Handy–Bessis bounds for a superconducting island with Josephson energy cos φ

A superconducting island has H = 4n² + V in units of its charging energy e²/2C, with V = cos φ. The phase φ has period 2π, and n = −i d/dφ counts Cooper pairs, with no cut-off. Bound the lowest level, E₀.

Bounds, including derived ones, are rounded outwards (lower ones down, upper ones up). Widths come from the printed numbers.

The lowest state has no node, so cₜ = ∫ψ cos tφ dφ are the moments of a positive measure. For a test function h, (H − E)h = R with
  R = −4h″ + (cos φ − E)h.
At E = E₀, ∫Rψ dφ = 0. Taking h = cos tφ gives
  0.5cₜ₊₁ + [4t² − E]cₜ + 0.5cₜ₋₁ = 0
With c₀ = 1, in terms of E alone,
  c₁ = E
  c₂ = −1 − 8E + 2E²
  c₃ = 32 + 253E − 80E² + 4E³
  c₄ = −2303 − 18144E + 6264E² − 448E³ + 8E⁴
  c₅ = 294752 + 2317573E − 838000E² + 69868E³ − 1920E⁴ + 16E⁵

Their Toeplitz matrix must be positive. Where that fails, some h has R > 0, which the integral above forbids at E₀. At E = −0.1227,
  h = 10590 − 2580 cos φ + 80 cos 2φ − cos 3φ
  h″ = 2580 cos φ − 320 cos 2φ + 9 cos 3φ
  R = 9.393 − 6.566 cos φ − 0.684 cos 2φ + 3.8773 cos 3φ − 0.5 cos 4φ
R is positive, with minimum 2.4 at φ ≈ ±0.877. As h > 0 too, the local energy E + R/h exceeds E, and E₀ > −0.1227 (Barta).
At E = −0.121,
  h = −10590 + 2580 cos φ − 80 cos 2φ + cos 3φ
  h″ = −2580 cos φ + 320 cos 2φ − 9 cos 3φ
  R = 8.61 + 2.18 cos φ + 0.82 cos 2φ − 3.879 cos 3φ + 0.5 cos 4φ
R is positive, with minimum 2.9 at φ ≈ ±2.15. Here h < 0, so the local energy E + R/h is below E, and E₀ < −0.121.
The table has the best bounds found as more moments are used, each with an exactly checked h. Diagonalization guides the search for E. The interval's width is relative to the first excitation energy, E₁ − E₀ ≈ 4.10.

moments up to | largest parity block | E₀ | width | seconds
harmonic 2 | 2 | [−0.24, 0.01] | 0.061 | 0.02
harmonic 4 | 3 | [−0.12182, −0.12171] | 2.7×10⁻⁵ | 0.03
harmonic 6 | 4 | [−0.12176555, −0.12176554] | 2.4×10⁻⁹ | 0.03

E₀ is concave in the coefficient of cos φ in V, with slope ⟨cos φ⟩. The same method gives E₀ ≥ −0.0991063 at 0.9 and E₀ ≥ −0.1465664 at 1.1. The chords to E₀ ≤ −0.12176554 at 1 put ⟨cos φ⟩ in [−0.249, −0.226], and diagonalization gives −0.237.

Perturbation theory about the free island multiplies its lowest state by 1 + h₁ + h₂ + …, with
  h₁ = −0.25 cos φ
  h₂ = 0.0078125 cos 2φ
Its energy term vanishes at orders 3 and 5. Its partial sums, of the terms as rounded, compare with the best bounds on E₀ as follows.

order | energy term | sum | (sum − nearer bound)/(E₁ − E₀)
0 and 1 | 0 | 0 | 0.030
2 | −0.125 | −0.1250000 | −7.9×10⁻⁴
4 | 7/2048 ≈ 0.0034180 | −0.1215820 | 4.5×10⁻⁵
6 | −29/147456 ≈ −0.0001967 | −0.1217787 | −3.2×10⁻⁶

Let E* be the lowest level for V = 0.5 cos φ. With test functions h,
  R = −4h″ + (0.5 cos φ − E)h
  0.25cₜ₊₁ + [4t² − E]cₜ + 0.25cₜ₋₁ = 0
  c₁ = 2E
  c₂ = −1 − 32E + 8E²
  c₃ = 64 + 2042E − 640E² + 32E³
At E = −0.032,
  h = 515000 − 64000 cos φ + 1000 cos 2φ − cos 3φ
  h″ = 64000 cos φ − 4000 cos 2φ + 9 cos 3φ
  R = 480 − 298 cos φ + 31.75 cos 2φ + 213.968 cos 3φ − 0.25 cos 4φ
R is positive, with minimum 92 at φ ≈ ±0.951. Also h > 0, so E* > −0.032.
At E = −0.03,
  h = −1046000 + 130000 cos φ − 2000 cos 2φ + cos 3φ
  h″ = −130000 cos φ + 8000 cos 2φ − 9 cos 3φ
  R = 1120 + 400 cos φ + 440.25 cos 2φ − 463.97 cos 3φ + 0.25 cos 4φ
R is positive, with minimum 220 at φ ≈ ±2.02. Here h < 0, so the local energy E + R/h is below E, and E* < −0.03.
Moments up to harmonic 6 put E* in [−0.03103940, −0.03103939], and E* − E₀ in [0.09072614, 0.09072616].